Moment hierarchy for the spin-1/2 XXZ model in a field on the Union Jack lattice, J = (1, 1), Δ = 2, h = 3.5

Spins 1/2 with Pauli matrices X, Y, Z sit on the infinite Union Jack lattice (the dual of the tiling 4.8²). Its 2D cell has two sites (A, B), and A(1,0) is A shifted by (1,0) cells. Each cell's six bonds form two symmetry classes:
class 1, J₁ = 1: A–A(1,0), A–A(0,1) (making a connected net)
class 2, J₂ = 1: A–B, A–B(1,0), A–B(0,−1), A–B(1,−1) (making a connected net)
H = Σ J (XᵢXⱼ + YᵢYⱼ + Δ ZᵢZⱼ) − h Σ Zᵢ counts each bond once, with Δ = 2 and h = 3.5. Bound the ground-state energy per site, e.

Bounds and proved ranges are rounded outwards (lower ends down, upper ends up). Gaps and percentages come from the printed numbers.

Let t₁, t₂ be the means of ⟨XX + YY⟩ over each class, z₁, z₂ those of ⟨ZZ⟩ over each class and m(A), m(B) those of ⟨Z⟩ over each letter's sites. Then e = t₁ + 2t₂ + 2z₁ + 4z₂ − 1.75 m(A) − 1.75 m(B). Averaged over spin rotations about z, a bond has ⟨XX⟩ = ⟨YY⟩ = t/2. Squares give a first bound. Products are symmetrized, so that anticommuting strings cancel, and a string outside H is bounded by ±1.
Call A site 0 and A(1,0), A(−1,0), A(0,1), A(0,−1), B, B(1,0), B(0,−1), B(1,−1) sites 1 to 8, with T₁ = X₀X₁+X₀X₂+X₀X₃+X₀X₄+Y₀Y₁+Y₀Y₂+Y₀Y₃+Y₀Y₄, T₂ = X₀X₅+X₀X₆+X₀X₇+X₀X₈+Y₀Y₅+Y₀Y₆+Y₀Y₇+Y₀Y₈, T₃ = Z₀Z₁+Z₀Z₂+Z₀Z₃+Z₀Z₄, T₄ = Z₀Z₅+Z₀Z₆+Z₀Z₇+Z₀Z₈ and T₅ = Z₀. For V = 7.29 + 0.8 T₁ + 0.16 T₂ + T₃ + 0.08 T₄ + 0.95 T₅,
  0 ≤ V² = 53.1441 + 11.664 T₁ + 2.3328 T₂ + 14.58 T₃ + 1.1664 T₄ + 13.851 T₅ + 0.64 T₁² + 0.256 T₁T₂ + 1.6 T₁T₃ + 0.128 T₁T₄ + 1.52 T₁T₅ + 0.0256 T₂² + 0.32 T₂T₃ + 0.0256 T₂T₄ + 0.304 T₂T₅ + T₃² + 0.16 T₃T₄ + 1.9 T₃T₅ + 0.0064 T₄² + 0.152 T₄T₅ + 0.9025 T₅².
On average T₁ = 4t₁, T₂ = 4t₂, T₃ = 4z₁, T₄ = 4z₂, T₅ = m(A), T₁² ≤ 32 − 8z₁, T₁T₂ ≤ 16 + 8t₂, T₁T₃ = −4t₁, T₁T₄ = 0, T₁T₅ = 0, T₂² ≤ 32 − 8z₂, T₂T₃ = 0, T₂T₄ = −4t₂, T₂T₅ = 0, T₃² ≤ 16, T₃T₄ ≤ 8 + 8z₂, T₃T₅ = 4m(A), T₄² ≤ 16, T₄T₅ = 4m(B) and T₅² = 1, so 40.256 t₁ + 11.2768 t₂ + 53.2 z₁ + 5.7408 z₂ + 21.451 m(A) + 0.608 m(B) ≥ −96.8242.
Call B site 0 and A, A(−1,0), A(0,1), A(−1,1) sites 1 to 4, with T₁ = X₀X₁+X₀X₂+X₀X₃+X₀X₄+Y₀Y₁+Y₀Y₂+Y₀Y₃+Y₀Y₄, T₂ = Z₀Z₁+Z₀Z₂+Z₀Z₃+Z₀Z₄ and T₃ = Z₀. For V = −2.14 − 0.37 T₁ − 0.62 T₂ + T₃,
  0 ≤ V² = 4.5796 + 1.5836 T₁ + 2.6536 T₂ − 4.28 T₃ + 0.1369 T₁² + 0.4588 T₁T₂ − 0.74 T₁T₃ + 0.3844 T₂² − 1.24 T₂T₃ + T₃².
On average T₁ = 4t₂, T₂ = 4z₂, T₃ = m(B), T₁² ≤ 16 + 8t₁ − 8z₂, T₁T₂ = −4t₂, T₁T₃ = 0, T₂² ≤ 8 + 8z₁, T₂T₃ = 4m(A) and T₃² = 1, so 1.0952 t₁ + 4.4992 t₂ + 3.0752 z₁ + 9.5192 z₂ − 4.96 m(A) − 4.28 m(B) ≥ −10.8452.
Multiplying by 0.01346 and 0.4108 and adding gives e ≥ −5.75847 + R, with the remainder R = 0.00825 t₁ − 0.00006 t₂ + 0.02064 z₁ + 0.01225 z₂ − 0.00117 m(A) + 0.00005 m(B) (rounded away from zero). Since t₁ ≥ −2, t₂ ≤ 2, z₁ ≥ −1, z₂ ≥ −1, m(A) ≤ 1 and m(B) ≥ −1, R ≥ −0.05073. So e ≥ −5.8092.

Any state bounds e from above. These repeat a unit along the given cell vectors, perhaps with commuting or disjoint gates on top, so that interval arithmetic can evaluate them on the infinite lattice.
optimized unit | repeated by | e ≤
four unentangled spins | (1,1) (1,−1) | −3.75 + 10⁻⁶
four spins with 12 commuting gates exp(−iθSᶻSᶻ), one a bond, in local axes | (1,1) (1,−1) | −4.0208
one 16-site cluster | (2,−2) (1,3) | −3.9396
one 12-site cluster joined by three 4-site gates | (2,0) (1,−3) | −4.0184

The matrix ⟨P†Q⟩ over any list of operators is positive semidefinite in every state. A ground state averaged over symmetries keeps its energy, so entries can be equated under translations and 8 point operations, and many vanish or coincide by spin symmetries and time reversal. Optimizing over the remaining entries, or moments, is a semidefinite program, whose dual certificate is verified in interval arithmetic. Lists are centred on A and B, with 1 included, and reach is the sum of an operator's sites' distances from the centre, in bonds. For example, with A, A(1,0), B, A(−1,0) as sites 0 to 3, the matrix's real part includes
P \ Q | X₀ | X₁ | X₂ | iZ₀Y₂ | iZ₀Y₃
X₀ | 1 | (1/2)t₁ | (1/2)t₂ | (1/2)t₂ | (1/2)t₁
X₁ | (1/2)t₁ | 1 | ⟨X₁X₂⟩ | 0 | 0
X₂ | (1/2)t₂ | ⟨X₁X₂⟩ | 1 | −z₂ | 0
iZ₀Y₂ | (1/2)t₂ | 0 | −z₂ | 1 | (1/2)t₂
iZ₀Y₃ | (1/2)t₁ | 0 | 0 | (1/2)t₂ | 1

rung | operators added (how many at each centre) | moments | e ≥ | relative gap to −4.0208 | seconds
1 | X, Y, Z to reach 1 (27+15); H's own bond strings to reach 1 (24+12) | 32 | −4.6872 | 17% | <0.1
2 | X, Y, Z to reach 2 (75+63); H's own bond strings to reach 2 (48+24) | 154 | −4.6555 | 16% | 0.2
3 | other Pauli strings on bonds to reach 1 (48+24) | 191 | −4.2974 | 6.9% | 0.3
4 | products of spins two steps apart to reach 2 (324+162) | 934 | −4.1649 | 3.6% | 4
5 | X, Y, Z to reach 3 (147+135); H's own bond strings to reach 4 (168+144); other Pauli strings on bonds to reach 4 (336+288) | 3141 | −4.0870 | 1.6% | 34

Starting from rung 4's −4.1649, each group of operators is either dropped or extended by one shell, and the extensions' gains were used to choose rung 5:
operators | e ≥ if dropped | next reach (how many) | moments | e ≥ if extended
X, Y, Z | −4.2887 | 3 (147+135) | 1317 | −4.1554
H's own bond strings | −4.2014 | 3 (120+84) | 1358 | −4.1452
other Pauli strings on bonds | −4.2215 | 2 (96+48) | 994 | −4.1517
products of spins two steps apart | −4.2974 | not run | – | –
Dropping products of spins two steps apart costs most, 0.1325 or 92% of that rung's gap. Of the extensions that were run, that of H's own bond strings gains most, 0.0197 or 14% of that rung's gap.

Rung 5 raises the −5.8092 worked out above to −4.0870, with a separate certificate that isn't printed. So −4.0870 ≤ e ≤ −4.0208, which is 0.2708 to 0.3370 below the unentangled state's −3.75. Diagonalizing 16 sites with periods (2,2) (2,−2) gives an uncertified −4.0585. Minimizing and maximizing a mean under rung 4 and e ≤ −4.0208 bounds it too.
symmetry-averaged mean | rung 5, uncertified | best trial state | proved range
t₁ | −0.503 | −0.255 | −0.938 to −0.086
t₂ | −0.200 | −0.113 | −0.525 to −0.020
z₁ | −0.635 | −0.914 | not run
z₂ | −0.118 | 0.009 | not run
m(A) | −0.093 | 0.017 | not run
m(B) | 0.917 | 0.982 | ≥ 0.586
XX on A–A(1,1) (2 steps) | 0.136 | not run | −0.059 to 0.363
XX on A–B(−1,0) (2 steps) | −0.003 | not run | −0.126 to 0.116
XX on A–B(−1,1) (3 steps) | −0.029 | not run | −0.391 to 0.309
XX on A–A(2,1) (3 steps) | −0.095 | not run | not run
XX on A–A(2,2) (4 steps) | 0.140 | not run | not run

At other values of h, rung 4 and a state with commuting gates, its repeating unit and angles chosen afresh for each row, give these bounds, beside some of the rung's uncertified means:
h | e ≥ | e ≤ | relative gap | m(A) | m(B) | XX on A–A(1,1)
0.5 | −3.3974 | −2.9044 | 17% | −0.15 | 0.34 | 0.18
1.5 | −3.5618 | −3.1606 | 13% | −0.25 | 0.69 | 0.20
2.5 | −3.8219 | −3.5320 | 8.2% | −0.22 | 0.81 | 0.20
4.5 | −4.6010 | −4.5204 | 1.8% | −0.02 | 0.96 | 0.07
5.5 | −5.0848 | −5.0200 | 1.3% | 0.01 | 0.97 | 0.05
7.5 | −6.0753 | −6.0192 | 0.93% | 0.02 | 0.98 | 0.04